Temple and Lehmann bounds for a Coulomb potential with an exponential core in the s wave

In the continuum in three dimensions, H = −½∇² + V(r) in atomic units, with V(r) = −1/r + 2e^(−0.5r). Bound the lowest level E with ℓ = 0, using N-term polynomials in r times r e^(−0.09r) or in r² times r e^(−0.0035r²) as reduced radial functions. Errors are relative to the binding energy.

Bounds are rounded outwards (lower ones down, upper ones up), and Temple's parameter ρ is rounded down. Errors and the gap come from the printed numbers.

Temple's bound, E ≥ ⟨H⟩ − σ²/(ρ − ⟨H⟩) with σ² = ⟨H²⟩ − ⟨H⟩², follows from (H − E)(H − ρ) ≥ 0. It needs a ρ above ⟨H⟩ and no higher than the rest of this sector's spectrum. A validated node count allows ρ = −0.0355. For reference, node counting gives −0.0637287 < E < −0.0637286. The tables give the N-term Ritz upper bound, that state's variance and Temple bound, and Lehmann's lower bound. Brackets give errors from the middle of the node count's interval.

For u = r e^(−0.09r), Hu/u = −0.91/r − 0.00405 + 2e^(−0.5r). ⟨1/r⟩ = 0.09 and ⟨e^(−0.5r)⟩ = 729/39304 ≈ 0.01854773, so ⟨H⟩ ≈ −0.0488545. The square is 0.8281/r² + 0.007371/r + 0.0000164025 − 3.64e^(−0.5r)/r − 0.0162e^(−0.5r) + 4e^(−r), so ⟨H²⟩ ≈ 0.01341522 + 0.00066339 + 0.00001640 − 0.02295467 − 0.00030047 + 0.01419814 ≈ 0.0050380 and σ² ≈ 0.0026512. Temple subtracts 0.0026512/0.013355 ≈ 0.1985.
With u normalized and ru added, the matrices of 1, H and H² are S ≈ [[1, 16.6667], [16.6667, 370.37]], H ≈ [[−0.0488545, −0.813844], [−0.813844, −15.204]] and G ≈ [[0.00503801, 0.0475281], [0.0475281, 0.733052]]. From the unrounded entries, Ritz's equation is λ² + 0.0666375λ + 0.000868776 ≈ 0. Lehmann's bound, the best Temple bound in the span, is the root below ρ of det(G − ρH − λ(H − ρS)), here λ² − 0.0498499λ − 0.0132971 ≈ 0.
N | Ritz | its σ² | its Temple bound | Lehmann
1 | −0.04885 (23%) | 0.00265 | −0.248 (289%) | −0.248 (289%)
2 | −0.04885 (23%) | 0.00266 | −0.249 (291%) | −0.0931 (46%)
3 | −0.0538 (16%) | 0.0008966 | −0.1028 (61%) | −0.0691 (8.4%)
4 | −0.05858 (8.1%) | 0.000409 | −0.0764 (20%) | −0.0686 (7.6%)
6 | −0.0619 (2.9%) | 0.000640 | −0.0862 (35%) | −0.0652 (2.3%)
8 | −0.0620 (2.7%) | 0.000560 | −0.0832 (31%) | −0.06389 (0.25%)
At N = 8 (50 ms), the Ritz state's innermost 1% of probability carries 79% of σ², and its outermost 1% carries 2%.

For u = r e^(−0.0035r²), Hu/u = −1/r + 0.0105 − 0.0000245r² + 2e^(−0.5r). ⟨1/r⟩ = √70/(50√π) ≈ 0.09440697, ⟨r²⟩ = 1500/7 ≈ 214.2857 and ⟨e^(−0.5r)⟩ ≈ 0.01604572, so ⟨H⟩ ≈ −0.0570655. The square is 1/r² − 0.021/r + 0.00011025 + 0.000049r − 0.0000005145r² + 0.00000000060025r⁴ − 4e^(−0.5r)/r + 0.042e^(−0.5r) − 0.000098r²e^(−0.5r) + 4e^(−r), so ⟨H²⟩ ≈ 0.014000 − 0.001983 + 0.000110 + 0.000661 − 0.000110 + 0.000046 − 0.018324 + 0.000674 − 0.000052 + 0.009768 ≈ 0.004790 and σ² ≈ 0.001534. Temple subtracts 0.001534/0.02157 ≈ 0.07112.
Adding r²u gives S ≈ [[1, 214.286], [214.286, 76530.6]], H ≈ [[−0.0570655, −12.0467], [−12.0467, −3480.34]] and G ≈ [[0.00479017, 0.712992], [0.712992, 173.564]]. From the unrounded entries, Ritz's equation is λ² + 0.0877016λ + 0.00174719 ≈ 0. Lehmann's is λ² − 0.202098λ − 0.0175194 ≈ 0.
N | Ritz | its σ² | its Temple bound | Lehmann
1 | −0.0570 (11%) | 0.00153 | −0.1282 (101%) | −0.1282 (101%)
2 | −0.0571 (10%) | 0.001666 | −0.1343 (111%) | −0.0655 (2.8%)
3 | −0.05797 (9.0%) | 0.00119 | −0.1110 (74%) | −0.06469 (1.5%)
4 | −0.0593 (6.9%) | 0.000805 | −0.0932 (46%) | −0.06399 (0.41%)
6 | −0.0616 (3.3%) | 0.000385 | −0.0764 (20%) | −0.063826 (0.15%)
8 | −0.06282 (1.4%) | 0.000185 | −0.0696 (9.2%) | −0.063798 (0.11%)
At N = 8 (1.8 s), the Ritz state's innermost 1% of probability carries 55% of σ², and its outermost 1% carries 10%.

With ρ = −0.0355, the tables give at best −0.063798 ≤ E ≤ −0.06282, a gap of 1.5%.